A correlation in the four-state Potts antiferromagnet on the bilayer honeycomb lattice

The infinite bilayer honeycomb lattice has sites A, B, C and D in each cell (x,y). The bonds are A–B, A–C, A–C(−1,0), A–C(0,−1), B–D, B–D(−1,0), B–D(0,−1), C–D and their translates, where a bare letter means cell 0. Each site has one of the colours a, b, c, d, and δᵢⱼ is 1 for equal colours and 0 otherwise. The Boltzmann weight has a factor (1/2)^δᵢⱼ for each bond. Bound ⟨δᵢⱼ⟩ on sites A and C(−1,0), averaged over the lattice's symmetries, in any periodic Gibbs state.

Bounds are rounded outwards (lower ones down, upper ones up), and the gaps between them come from the printed numbers.

Averaging over lattice symmetries and permuting the colours keeps a state Gibbs. In a Gibbs state any finite set of free sites has Boltzmann probabilities given its boundary (the Dobrushin–Lanford–Ruelle equations), but the boundary's distribution is unknown. So any quantity's average lies between its least and greatest conditional mean, and terms that average to zero by symmetry may be added to it first. The tables give these conditional means, with one boundary state for each distinct row of means, and in each ⟨X⟩ is the wanted average.

Let site 0 = A be free, with the boundary 1 = B, 2 = C, 3 = C(−1,0), 4 = C(0,−1). Take X = (δ₀₂ + δ₀₃ + δ₀₄)/3.
boundary | odds a:b:c:d | X
aaaa | 1:16:16:16 | 1/49
aaab | 1:4:8:8 | 2/21
aabb | 1:1:4:4 | 1/10
aabc | 1:2:2:4 | 5/27
abbb | 4:1:8:8 | 1/21
abbc | 2:1:2:4 | 4/27
abcd | 1:1:1:1 | 1/4
X is least at aaaa, so ⟨X⟩ ≥ 1/49. X is greatest at abcd, so ⟨X⟩ ≤ 1/4.

Let sites 0 = C(−1,0) and 1 = A be free, with the boundary 2 = A(−1,0), 3 = A(−1,1), 4 = D(−1,0), 5 = B, 6 = C, 7 = C(0,−1). Take X = δ₀₁ and Y = δ₄₅. By symmetry ⟨X⟩ = ⟨Y⟩.
boundary | X | Y | X + (1/77)(X − Y) | X + (1/244)(X − Y)
aaaaaa | 0.1826 | 1 | 0.172 | 0.179
aaaaab | 81/469 | 1 | 0.162 | 0.169
aaaabb | 37/238 | 1 | 0.144 | 0.152
aaaabc | 33/217 | 1 | 0.141 | 0.149
aaabaa | 81/469 | 0 | 0.175 | 0.173
aaabab | 37/238 | 0 | 0.157 | 0.156
aaabac | 33/217 | 0 | 0.154 | 0.153
aaabbb | 72/553 | 0 | 0.132 | 0.131
aaabbc | 6/49 | 0 | 0.124 | 0.123
aaabcd | 13/112 | 0 | 0.118 | 0.117
aabaab | 37/205 | 0 | 0.183 | 0.18123
aabaac | 3/19 | 0 | 0.160 | 0.159
aababb | 18/103 | 0 | 0.177 | 0.175
aabacc | 15/106 | 0 | 0.143 | 0.142
aabacd | 13/97 | 0 | 0.136 | 0.135
aabbaa | 37/205 | 1 | 0.170 | 0.177
aabbab | 18/103 | 1 | 0.164 | 0.171
aabbac | 3/19 | 1 | 0.147 | 0.154
aabbbc | 15/106 | 1 | 0.130 | 0.138
aabbcc | 14/107 | 1 | 0.120 | 0.127
aabbcd | 6/49 | 1 | 419/3773 | 0.119
aabcbc | 14/107 | 0 | 0.133 | 0.131
aabccd | 12/109 | 0 | 0.112 | 0.111
abaacd | 13/97 | 1 | 0.123 | 0.130
abcabc | 7/43 | 0 | 0.165 | 0.163
abcabd | 3/22 | 0 | 0.138 | 0.137
abccab | 7/43 | 1 | 0.152 | 0.159
abccad | 3/22 | 1 | 0.125 | 0.133
X + (1/77)(X − Y) is least at aabbcd, so ⟨X⟩ ≥ 419/3773. X + (1/244)(X − Y) is greatest at aabaab, so ⟨X⟩ ≤ 0.1813.

Using every such identity gives a linear program for the boundary states' probabilities. Each row below adds one set of free sites, which replaces any that it contains. Gaps are relative to |⟨δᵢⱼ⟩ − 1/4|, the distance from random states, which is 0.112 at the last row's midpoint.
region added | unknowns | ⟨δᵢⱼ⟩ ≥ | ⟨δᵢⱼ⟩ ≤ | gap | time
each single site | 7 | 0.020 | 0.250 | 205% | 0.01 s
C(−1,0), A | 67 | 0.114 | 0.172 | 52% | 0.03 s
A, B | 100 | 0.117 | 0.172 | 49% | 0.04 s
C(−1,0), A, B | 379 | 0.125 | 0.162 | 33% | 1 s
C(0,−1), A(1,−1), A | 1,830 | 0.129 | 0.148 | 17% | 23 s

In row 3, the range is [0.110, 0.183] from one region and its own symmetries alone, the same with identities between single sites and [0.113, 0.172] with those between pairs. The largest shifts, in total variation, that each neighbour alone can cause in a site's distribution sum to as much as 4×2/9 ≈ 0.889, so Dobrushin's criterion proves the Gibbs state unique. With the weight (1/2)^(δᵢⱼ) changed to w^(δᵢⱼ), row 3 gives [0.029, 0.130] at w = 1/5, [0.064, 0.149] at w = 1/3, [0.169, 0.196] at w = 2/3 and [0.206, 0.216] at w = 4/5.